Bose–Hubbard model on the two-leg ladder at fixed chemical potential: moment bootstrap

Each site of the infinite two-leg ladder holds any number of bosons, n = b†b. A site has 2 leg bonds and 1 rung bond.
H = −Σ_leg (b_i†b_j + h.c.) − ½ Σ_rung (b_i†b_j + h.c.) + 10 Σ n_i(n_i − 1) − 28 Σ n_i.
Bound e, the lowest energy per site over all particle numbers.

Bounds and proved ranges are rounded outwards (lower ends down, upper ends up). Gaps come from the rounded bounds.

For a first lower bound, dropping (b_i − b_j)†(b_i − b_j) ≥ 0 from every bond leaves 10n(n − 1) − (61/2)n on each site. For n = 0, 1, 2, … this convex function starts 0, −61/2, −41, −63/2, −2, so e ≥ −41.

Trial states give the upper bounds −36.136 from a mean-field product with ⟨n⟩ = 1.98 and |⟨b⟩| = 0.71; −36.446 from a product of clusters of 4 sites; −36.274, −36.573, −36.696 and −36.704 from matrix-product states of bond dimension 2, 4, 8 and 12.

The bootstrap works with the moments of a large periodic lattice's ground state, which stays a ground state when averaged over the space group, complex conjugation and the global phase. Let 1 be a neighbour of site 0 across a leg bond and 2 be a neighbour across a rung bond, and average over the choices. Then
e = −28⟨n⟩ + 10⟨b†²b²⟩ − 2⟨b₀†b₁⟩ − ½⟨b₀†b₂⟩.
Minimizing this under constraints that the ground state obeys gives a lower bound. For any operators O, the matrix ⟨O†O′⟩ is positive (positivity), and ⟨[H, O]⟩ = 0 (stationarity). As no O can lower the energy, the matrix G(O, O′) = ½⟨O†[H, O′] + O′†[H, O]⟩ is positive too (stability). For example,
G(b, b) = 28⟨n⟩ − 20⟨b†²b²⟩ + 2⟨b₀†b₁⟩ + ½⟨b₀†b₂⟩
G(b†, b†) = −28 + 12⟨n⟩ + 20⟨b†²b²⟩ − 2⟨b₀†b₁⟩ − ½⟨b₀†b₂⟩
G(n, n) = 2⟨b₀†b₁⟩ + ½⟨b₀†b₂⟩
G(b², b²) = 36⟨b†²b²⟩ − 40⟨b†³b³⟩ + 4⟨b₀†²b₀b₁⟩ + ⟨b₀†²b₀b₂⟩
G(b†b², b†b²) = 8⟨b†²b²⟩ − 32⟨b†³b³⟩ − 20⟨b†⁴b⁴⟩ + 4⟨b₀†²b₀b₁⟩ + ⟨b₀†²b₀b₂⟩ + 2⟨b₀†³b₀²b₁⟩ + ½⟨b₀†³b₀²b₂⟩
G(b†², b†²) = −72 + 96⟨n⟩ + 204⟨b†²b²⟩ + 40⟨b†³b³⟩ − 8⟨b₀†b₁⟩ − 2⟨b₀†b₂⟩ − 4⟨b₀†²b₀b₁⟩ − ⟨b₀†²b₀b₂⟩
G(b, b†b²) = 8⟨b†²b²⟩ − 20⟨b†³b³⟩ + 2⟨b₀†²b₀b₁⟩ + ½⟨b₀†²b₀b₂⟩

The first rung is positivity for the operators 1, b₀², b₀³, and b, b† and n on site 0 and its 3 neighbours. Later rungs add stationarity and stability, which grow with the moments in use, and these groups of operators with their adjoints (not counting any that the first rung has):
hops (6 operators): b_i†b_j, n_j on bonds at site 0
far (48 operators): b within seven steps
two-step (14 operators): b_i†b_k for two-step paths that contain site 0
cubics (32 operators): b_i, n_i b_i, n_i b_j, b_i†b_j² on the hops' bonds
pairs (13 operators): b_i², b_i b_j there
quartics (19 operators): b_i†²b_i², b_i†²b_i b_j, n_i n_j there
integers: ⟨O†(n₀ − m)(n₀ − m − 1)O′⟩ is positive, for m = 0…3 and O of degree 2 or less
Each dual certificate is checked in interval arithmetic. Its residual is controlled by a priori bounds ⟨b†ᵏbᵏ⟩ ≤ 2.6, 3.9, 4.1, 2.6, … for k = 1, 2, …, which follow from G(bᵏ, bᵏ) ≥ 0.

Each row keeps the earlier constraints. Where there was a choice, the first column shows the gap that each candidate would leave, and the best was taken. Gaps to −36.704 are relative to the size of the best trial state's hopping energy, which is 1.48.
gap if added | added | moments | largest matrix | e ≥ | gap | seconds (other candidates excluded)
– | first rung | 11 | 5 | −41.007 | 291% | 0.03
– | stationarity and stability | 17 | 5 | −41.007 | 291% | 0.03
hops 42%, far 291%, two-step 186%, cubics 115%, pairs 291%, quartics 144%, integers 290% | hops | 67 | 11 | −37.326 | 42% | 0.05
far 42%, two-step 27%, cubics 40%, pairs 42%, quartics 27%, integers 42% | two-step | 127 | 25 | −37.103 | 27% | 0.09
far 27%, cubics 26%, pairs 27%, quartics 20%, integers 27% | quartics | 262 | 44 | −37.001 | 20% | 0.2
far 19%, cubics 16%, pairs 20%, integers 19% | cubics | 406 | 44 | −36.939 | 16% | 0.5
far 11%, pairs 16%, integers 13% | far | 887 | 44 | −36.869 | 11% | 3
pairs 11%, integers 9.0% | integers | 895 | 44 | −36.837 | 9.0% | 4
– | pairs | 895 | 44 | −36.837 | 9.0% | 3
The last rung has 133 stationarity equations. Its gap is 46% without stability, 20% without quartics, 18% without cubics, 15% without hops, 15% without two-step, 13% without far, 11% without integers, 10% without stationarity and still 9.0% without pairs.

Some optimal moments of the first and last rungs follow. They are uncertified, and quantities at an optimum use their unrounded values. Extremizing a moment on the last rung, with the energy held below the best trial state's, proves a range for it. A dash marks a first-rung moment that isn't in e.
moment | first rung | last rung | proved range
⟨n⟩ | 2.02 | 1.98 | 1.91 to 2.06
⟨b†²b²⟩ | 2.08 | 2.07 | 1.90 to 2.30
⟨b₀†b₁⟩ | 2.02 | 0.81 | 0.54 to 1.02
⟨b₀†b₂⟩ | 2.02 | 0.67 | 0.17 to 0.95
⟨n₀n₁⟩ | – | 3.90 | 3.62 to 4.17
⟨b†³b³⟩ | – | 0.31 | 0.15 to 0.59
At the last optimum, G(b, b†b²)² ≤ G(b, b) G(b†b², b†b²) reads 13.4² ≤ 16.2 × 13.9. The bounds leave open whether the density is exactly 2. In all, −36.837 ≤ e ≤ −36.704. Fitted to the last rung's moments, the operator A ≈ b₀ − 1.19n₀b₀ + 0.23 Σ_leg b_j − 0.033 Σ_rung b_j − 0.048n₀ Σ_leg b_j − 0.017n₀ Σ_rung b_j + 0.047 Σ_leg n_j b_j + 0.2 Σ_rung n_j b_j has ⟨A†A⟩ = 0.061 before rounding, against 2.0 for its first term alone, so its square is a nearly tight constraint.

With stationarity, stability, hops, two-step and quartics added, at other chemical potentials:
coefficient of Σ n | e ≥ | trial state's e | ⟨n⟩
−18 | −19.19 | −18.89 | 1.18 to 1.65
−23 | −27.46 | −26.91 | 1.55 to 2.00
−33 | −47.39 | −46.74 | 1.94 to 2.45
−38 | −59.04 | −58.02 | 2.15 to 2.74